Concavity in a coupling for the quantum Fredrickson–Andersen model on a tetrahedron

The bonds ⟨ij⟩ are 1–2, 1–3, 1–4, 2–3, 2–4, 3–4. Each site is 0 or 1 (excited, at energy δ), and at least one is excited. A site flips with amplitude −g times its number of excited neighbours. Bound the lowest eigenvalue E(δ) over the whole range given, and at its midpoint the ground-state mean O of dH/dδ, which is the number of excited sites.
  (a) g = 3; 1 ≤ δ ≤ 7
  (b) g = 2; −2 ≤ δ ≤ 4
  (c) g = 2; 2 ≤ δ ≤ 4

Bounds are rounded outwards (lower ones down, upper ones up). Percentages come from the rounded numbers as printed.

(a) No off-diagonal element is positive, so by Perron–Frobenius some ground state is nonnegative and has every symmetry. Up to the site permutations (1 2 3 4) and (1 2), the amplitudes (with their weights) are ψ₁ on 1000 (4), ψ₂ on 1100 (6), ψ₃ on 1110 (4), ψ₄ on 1111 (1). The weight w counts the configurations that share an amplitude. H is symmetric for the squared norm Σ wψ², and ⟨H⟩ = Σ wψ(Hψ)/Σ wψ². On the amplitudes, H acts as
  (Hψ)₁ = δψ₁ − 9ψ₂
  (Hψ)₂ = −6ψ₁ + 2δψ₂ − 12ψ₃
  (Hψ)₃ = −18ψ₂ + 3δψ₃ − 9ψ₄
  (Hψ)₄ = −36ψ₃ + 4δψ₄

For any positive ψ, the lowest level is a weighted average of the entry-by-entry ratios Hψ/ψ, as the overlap of ψ with that nonnegative ground state shows. So the least ratio is a lower bound (Barta). Barta's bound at the two ends:
  at δ = 1, ψ = (5, 12, 20, 29) gives Hψ = (−103, −246, −417, −604) and E ≥ −20.85
  at δ = 7, ψ = (25, 32, 37, 41) gives Hψ = (−113, −146, −168, −184) and E ≥ −73/16 ≥ −4.57
A minimum of linear functions is concave, so in between E lies above the chord through these bounds: E ≥ −23.563 + 2.713δ, with its left end kept and its slope rounded down.

The trial state (4, 7, 10, 13) gives
  E ≤ [−1008 − 6048 − 9720 − 4680 + (64 + 588 + 1200 + 676)δ]/(64 + 294 + 400 + 169) = (−21456 + 2528δ)/927,
so −12.711 ≤ E(4) ≤ −12.23. The midpoint's ground state is a trial state at both ends, so E(midpoint ± s) ≤ E(midpoint) ± sO. Thus (−4.57 + 12.23)/3 ≤ O ≤ (−12.23 + 20.85)/3, or 2.553 ≤ O ≤ 2.874. Numerically (uncertified) E(4) ≈ −12.241 and O ≈ 2.716, so the range is 12% of |O|.

(b) Now
  (Hψ)₁ = δψ₁ − 6ψ₂
  (Hψ)₂ = −4ψ₁ + 2δψ₂ − 8ψ₃
  (Hψ)₃ = −12ψ₂ + 3δψ₃ − 6ψ₄
  (Hψ)₄ = −24ψ₃ + 4δψ₄

Barta's bound at the two ends:
  at δ = −2, ψ = (3, 10, 21, 36) gives Hψ = (−66, −220, −462, −792) and E ≥ −22
  at δ = 4, ψ = (20, 29, 36, 42) gives Hψ = (−94, −136, −168, −192) and E ≥ −47/10 = −4.7
The chord gives E ≥ −16.234 + 2.883δ, with its left end kept and its slope rounded down.

The trial state (2, 5, 8, 11) gives
  E ≤ [−240 − 2160 − 4032 − 2112 + (16 + 300 + 768 + 484)δ]/(16 + 150 + 256 + 121) = (−8544 + 1568δ)/543,
so −13.351 ≤ E(1) ≤ −12.84. The ends then give (−4.7 + 12.84)/3 ≤ O ≤ (−12.84 + 22)/3, or 2.713 ≤ O ≤ 3.054. Numerically E(1) ≈ −12.857 and O ≈ 2.911, so the range is 12% of |O|.

(c) Now
  (Hψ)₁ = δψ₁ − 6ψ₂
  (Hψ)₂ = −4ψ₁ + 2δψ₂ − 8ψ₃
  (Hψ)₃ = −12ψ₂ + 3δψ₃ − 6ψ₄
  (Hψ)₄ = −24ψ₃ + 4δψ₄

Barta's bound at the two ends:
  at δ = 2, ψ = (1, 2, 3, 4) gives Hψ = (−10, −20, −30, −40) and E ≥ −10
  at δ = 4, ψ = (20, 29, 36, 42) gives Hψ = (−94, −136, −168, −192) and E ≥ −47/10 = −4.7
The chord gives E ≥ −15.3 + 2.65δ.

The trial state (5, 9, 12, 15) gives
  E ≤ [−1080 − 6264 − 9504 − 4320 + (100 + 972 + 1728 + 900)δ]/(100 + 486 + 576 + 225) = (−21168 + 3700δ)/1387,
so −7.350 ≤ E(3) ≤ −7.25. The ends then give (−4.7 + 7.25) ≤ O ≤ (−7.25 + 10), or 2.550 ≤ O ≤ 2.750. Numerically E(3) ≈ −7.263 and O ≈ 2.670, so the range is 7.5% of |O|.